Two electrons in He₅⁸⁺, with neighbouring nuclei 0.4 bohr apart

Nuclei of charges 2, 2, 2, 2 and 2 are fixed at the two apices and then the waist of a triangular bipyramid with all edges 0.4 bohr. In atomic units and in the continuum, an electron has h = −∇²/2 − Σ Zₖ/rₖ. Bound the lowest level E of H = h₁ + h₂ + 1/r₁₂.

Final and intermediate bounds are rounded outwards (lower ones down, upper ones up). Gaps come from the printed bounds.

1. The united atom. Sharing the kinetic energy and the repulsion as 1/5, 1/5, 1/5, 1/5, 1/5 makes H an average of ions of charge 10. Their bare ground state has ⟨r₁₂⟩ = 7/32, so Bazley's projection gives E ≥ −100 + min(32/7, 75/2) = −668/7 ≥ −95.43.

2. The two lowest levels e₁ and e₂ of h. With K = (κ² − ∇²)/2, each 1/rₖ is K/κ on e^(−κrₖ) and at most K/(2κ) on its K-orthogonal complement (Coulomb Sturmians). In K's inner product their normalized overlap is S = (1 + κd)e^(−κd) at distance d. So h's nth level is at least −κ²/2 if Σ Zₖ + λₙ ≤ 2κ, where λₙ is the nth largest eigenvalue of SₖₗZₗ.
At κ = 6.9, S is at most 0.2380 (d = 0.4) and 0.0608 (d = 0.4√(8/3)), and λ₁ is at most the largest row sum with the weights 0.86, 0.86, 1, 1, 1:
nuclei 1 and 2: 2 + (6·0.2380 + 1.72·0.0608)/0.86 ≤ 3.783
nuclei 3, 4 and 5: 2 + 7.44·0.2380 ≤ 3.771
As 10 + 3.783 ≤ 2·6.9, e₁ ≥ −6.9²/2 ≥ −23.81.
At κ = 5.91, S, rounded up by less than 0.001, is 0.317 and 0.103, and by interlacing λ₂ is at most the largest absolute row sum after subtracting 0.316 from every S:
nuclei 1 and 2: 2·0.684 + 6·0.001 + 2·0.214 = 1.802
nuclei 3, 4 and 5: 2·0.684 + 8·0.001 = 1.376
As 10 + 1.802 ≤ 2·5.91, e₂ ≥ −17.47. Without repulsion, E ≥ −2·23.81 = −47.62.

3. Projecting on the unknown orbital. With Δ = e₂ − e₁, the dipole sum rule limits each coordinate's variance in h's ground state to 1/(2Δ), so ⟨r₁₂⟩ ≤ √(3/Δ) for two electrons in it. Bazley's bound 2e₁ + min(√(Δ/3), Δ) rises with both levels, so their lower bounds may stand in.
E ≥ −2·23.81 + min(√(6.34/3), 6.34) ≥ −46.17.

4. A trial state. Put both electrons in (1 + s)e^(−s) at the centre of charge, with s = 6r. Its kinetic energy is (3/14)·6², its self-repulsion is (5373/12544)·6, and its potential is 6·v(s), with v = 1/s − (1/s + 19/14 + 5s/7 + s²/7)e^(−2s).
Charge 6 at distance 0.4√(1/3): s ≤ 1.3857 and v ≥ 0.51247.
Charge 4 at distance 0.4√(2/3): s ≤ 1.9596 and v ≥ 0.43453.
So E ≤ (3/7)·6² − 12·(6·0.51247 + 4·0.43453) + (5373/12544)·6 ≤ −39.75.

Result: −46.17 ≤ E ≤ −39.75. Relative to the trial state's total binding, 39.75, the gaps are 140% (united atom), 19.8% (no repulsion) and 16.2% (sum rule). A Gaussian basis gives e₁ ≈ −21.59 and e₂ ≈ −12.11 (uncertified), with which step 3 would give −41.40.

Second case. Nuclei of charges 2, 2, 2, 2 and 2 are fixed at the two apices and then the waist of a triangular bipyramid with all edges 0.8 bohr.

1. The united atom. As in the last case.

2. The two lowest levels e₁ and e₂ of h.
At κ = 6.16, S is at most 0.0430 (d = 0.8) and 0.0029 (d = 0.8√(8/3)), and λ₁ is at most the largest row sum with the weights 0.83, 0.83, 1, 1, 1:
nuclei 1 and 2: 2 + (6·0.0430 + 1.66·0.0029)/0.83 ≤ 2.317
nuclei 3, 4 and 5: 2 + 7.32·0.0430 ≤ 2.315
As 10 + 2.317 ≤ 2·6.16, e₁ ≥ −6.16²/2 ≥ −18.98.
At κ = 6.00, S, rounded up by less than 0.001, is 0.048 and 0.004, and by interlacing λ₂ is at most the largest absolute row sum after subtracting 0.047 from every S:
nuclei 1 and 2: 2·0.953 + 6·0.001 + 2·0.044 = 2
nuclei 3, 4 and 5: 2·0.953 + 8·0.001 = 1.914
As 10 + 2 ≤ 2·6.00, e₂ ≥ −18. Without repulsion, E ≥ −2·18.98 = −37.96.

3. Projecting on the unknown orbital.
E ≥ −2·18.98 + min(√(0.98/3), 0.98) ≥ −37.39.

4. A trial state. Put both electrons in (1 + s)e^(−s) at the centre of charge, with s = 3.7r. Its kinetic energy is (3/14)·3.7², its self-repulsion is (5373/12544)·3.7, and its potential is 3.7·v(s), with v = 1/s − (1/s + 19/14 + 5s/7 + s²/7)e^(−2s).
Charge 6 at distance 0.8√(1/3): s ≤ 1.7090 and v ≥ 0.46778.
Charge 4 at distance 0.8√(2/3): s ≤ 2.4169 and v ≥ 0.37928.
So E ≤ (3/7)·3.7² − 7.4·(6·0.46778 + 4·0.37928) + (5373/12544)·3.7 ≤ −24.54.

Result: −37.39 ≤ E ≤ −24.54. Relative to the trial state's total binding, 24.54, the gaps are 289% (united atom), 54.7% (no repulsion) and 52.4% (sum rule). A Gaussian basis gives e₁ ≈ −13.55 and e₂ ≈ −9.64 (uncertified), with which step 3 would give −25.96.